Temple and Schur bounds for Mn₂Fe₂ as a square

Sites 1, 2 are Mn³⁺ (s = 2); sites 3, 4 are Fe³⁺ (s = 5/2). H = Σ J Sᵢ·Sⱼ over 4 bonds (model values, cm⁻¹):
J = 20 on 1–4, 2–3
J = 10 on 3–4
J = −8 on 1–2
Bound E(S), the lowest energy of total spin S, and find the ground state's spin.

Bounds are rounded outwards (lower ones down, upper ones up), and the squared elements w and the terms of Schur's sum are rounded up. Errors and differences come from the printed numbers.

With S(…) summing spins, H is H₀ = 20 S₁·S₄ + 20 S₂·S₃ plus V = −8 S₁·S₂ + 10 S₃·S₄. If S(1,4) and S(2,3) have spins a and b, H₀ has Kambe's levels ε = 10 a(a+1) + 10 b(b+1) − 295. Piece by piece,
  −8 S₁·S₂ ≥ −8×2×2 = −32
  10 S₃·S₄ ≥ −10×(5/2)×(5/2 + 1) = −87.5
So V ≥ −32 − 87.5 = −119.5.

By Weyl, a sector's nth level is at least its nth ε − 119.5; ρ is this bound for n = 2. Its first Kambe state has ⟨H⟩ = η ≥ E, where each bond of V adds J × projection factors × the dot product of the groups it joins. V's squared elements w to other states follow from 6j symbols, and only nonzero ones are listed. Temple gives E ≥ η − Σw/(ρ − η) if η < ρ. The Schur complement gives E ≥ L if L < ρ and Σ w/(ε − 119.5 − L) ≤ η − L.

S = 0, 5 multiplets: (a, b) = (1/2, 1/2) at ε = −280, (3/2, 3/2) at −220, (5/2, 5/2) at −120, (7/2, 7/2) at 20, …
  η = −280 − 8×(−4/3)×(−4/3)×(−3/4) + 10×(7/3)×(7/3)×(−3/4) = −1861/6, between −310.1667 and −310.1666, and ρ = −339.5.
  To (3/2, 3/2) at −220: w = (−8 + 10)²×98/9 < 43.56
  Temple fails, as η ≥ ρ.
  Schur: L = −340.917 works, as 43.56/1.417 ≤ 30.7411 ≤ 30.7503.

S = 1, 13 multiplets: (a, b) = (1/2, 1/2) at ε = −280, (1/2, 3/2) at −250, (3/2, 1/2) at −250, (3/2, 3/2) at −220, …
  η = −280 − 8×(−4/3)×(−4/3)×(1/4) + 10×(7/3)×(7/3)×(1/4) = −4859/18, between −269.94445 and −269.94444, and ρ = −369.5.
  To (1/2, 3/2) at −250: w = (−4×8 + 7×10)²×14/81 < 249.59
  To (3/2, 1/2) at −250: w = (−4×8 + 7×10)²×14/81 < 249.59
  To (3/2, 3/2) at −220: w = (−8 + 10)²×490/81 < 24.198
  Temple fails, as η ≥ ρ.
  Schur: L = −374.315 works, as 249.59/4.815 + 249.59/4.815 + 24.198/34.815 ≤ 51.83593 + 51.83593 + 0.69505 = 104.36691 ≤ 104.37055.

S = 2, 18 multiplets: (a, b) = (1/2, 3/2) at ε = −250, (3/2, 1/2) at −250, (3/2, 3/2) at −220, (1/2, 5/2) at −200, …
  η = −250 − 8×(−4/3)×(2/15)×(3/4) + 10×(13/15)×(7/3)×(3/4) = −7013/30, between −233.7667 and −233.7666. The lowest ε is degenerate, so Weyl's E ≥ −369.5 stands.

S = 3, 20 multiplets: (a, b) = (3/2, 3/2) at ε = −220, (1/2, 5/2) at −200, (5/2, 1/2) at −200, (3/2, 5/2) at −170, …
  η = −220 − 8×(2/15)×(2/15)×(9/4) + 10×(13/15)×(13/15)×(9/4) = −203.42, and ρ = −319.5.
  To (1/2, 5/2) at −200: w = (−8 + 10)²×28/5 = 22.4
  To (5/2, 1/2) at −200: w = (−8 + 10)²×28/5 = 22.4
  To (3/2, 5/2) at −170: w = (−2×8 − 13×10)²×16/625 < 545.7
  To (5/2, 3/2) at −170: w = (−2×8 − 13×10)²×16/625 < 545.7
  To (5/2, 5/2) at −120: w = (−8 + 10)²×1296/625 = 8.2944
  Temple fails, as η ≥ ρ.
  Schur: L = −320.055 works, as 22.4/0.555 + 22.4/0.555 + 545.7/30.555 + 545.7/30.555 + 8.2944/80.555 ≤ 40.3604 + 40.3604 + 17.8596 + 17.8596 + 0.103 = 116.543 ≤ 116.635.

Diagonalization certifies −310.85792 ≤ E(0) ≤ −310.85791. Errors from that upper end, relative to η − E ≈ −310.1666 + 310.85791 = 0.69131, with Schur and Ritz keeping the lowest Kambe states exactly:
  Weyl: ≥ −399.5 (12822%)
  1 state: ≥ −340.917 (4348%), ≤ −310.1666 (100%)
  2 states: ≥ −310.8609 (0.43%), ≤ −310.8555 (0.35%)
  3 states: ≥ −310.85792 (<0.01%), ≤ −310.85791 (<0.01%)
Second-order perturbation theory, −310.1666 − 43.56/60 ≈ −310.893, is too low by 5.1% of η − E.

For other spins Weyl gives E(4) ≥ −289.5 from (3/2, 5/2), E(5) ≥ −239.5 from (5/2, 5/2), E(6) ≥ −169.5 from (5/2, 7/2), and no less for the rest. That leaves S = 0, 1, 2 and 3 open. With every sector diagonalized, E(0) ≤ −310.85791 and any other spin has E ≥ −302.9482, so 0 is lowest, by at least 7.90971 cm⁻¹.